Inner projections for two particles on a sphere, with dipolar repulsion

Two spin-½ fermions on the surface of a sphere in ℝ³ have H = −½(∇₁² + ∇₂²) + V, with V = 10/r³ along the chord r, for unit radius. E is the lowest level of symmetry ³Pᵉ, whose states are functions of r times x₁y₂ − x₂y₁.

Bounds are rounded outwards (lower ones down, upper ones up). Gaps come from the printed numbers.

Write the state as f(r) times the free state with orbital momenta 1 and 1. On f, H = 2 + K + V, and means ⟨…⟩ have the weight r³(4 − r²) on [0, 2]. Here Krᵏ = ¼k(k + 6) rᵏ − k(k + 2) rᵏ⁻², so Kr = −3/r + (7/4)r and Kr² = −8 + 4r². Its levels are 0, 4, 10, … ⟨Krᵏ⟩ = 0 and ⟨r⟩ = 48/35 give ⟨r⁻¹⟩ = 4/5, ⟨r²⟩ = 2, ⟨r³⟩ = 64/21, ⟨r⁴⟩ = 24/5, ⟨r⁵⟩ = 256/33, ⟨r⁶⟩ = 64/5 and ⟨r⁷⟩ = 3072/143.

Schwarz's inequality gives V ≥ |g⟩⟨g|/⟨g²/V⟩ for any g. Choosing g = (K − ε)f makes this weaker repulsion solvable: it lifts as many of K's levels above ε as the quadratic form G = ⟨fg⟩ + ⟨g²/V⟩ has negative directions. Try f = 1, with Kf = 0 and 1/V = r³/10:
⟨r³f²⟩ = ⟨r³⟩ = 64/21.
So G = (32/105)ε² − ε, negative from 0 to 3.281. Hence E − 2 ≥ 3.281.

At ε = 3.464, one level must be lifted:
f = 0.012 − 0.45r + r²
g = 1.35/r − 8.041568 + 0.7713r + 0.536r²
⟨fg⟩ ≈ ⟨0.0162/r − 0.70399882 + 4.9779612r − 8.382221r² + 0.5301r³ + 0.536r⁴⟩ ≈ −6.440220
⟨g²/V⟩ ≈ ⟨0.18225r − 2.1712234r² + 6.6749326r³ − 1.0957723r⁴ − 0.80256572r⁵ + 0.08268336r⁶ + 0.0287296r⁷⟩ ≈ 6.440008.
G ≈ −0.000212 < 0, so E − 2 ≥ 3.464. Bazley's projection on 1, 2, 4, 8 and 16 of K's eigenfunctions gives 3.281, 3.4607, 3.4635, 3.464825 and 3.464848568.

Building f from the first n of 1, r, r², …, with Rayleigh–Ritz in the same, encloses E − 2. Gaps are relative to V's shift of this level, about 3.46.
n | lower | upper | gap | time
2 | 3.37 | 3.85 | 14% | 9 ms
3 | 3.4640 | 3.4657 | 0.049% | 10 ms
4 | 3.46475 | 3.46567 | 0.027% | 10 ms
6 | 3.464831 | 3.464864 | 0.00095% | 20 ms
8 | 3.4648484 | 3.4648499 | 4.3×10⁻⁵% | 30 ms
12 | 3.4648485863 | 3.4648485926 | 1.8×10⁻⁷% | 70 ms
So 5.4648485863 ≤ E ≤ 5.4648485926.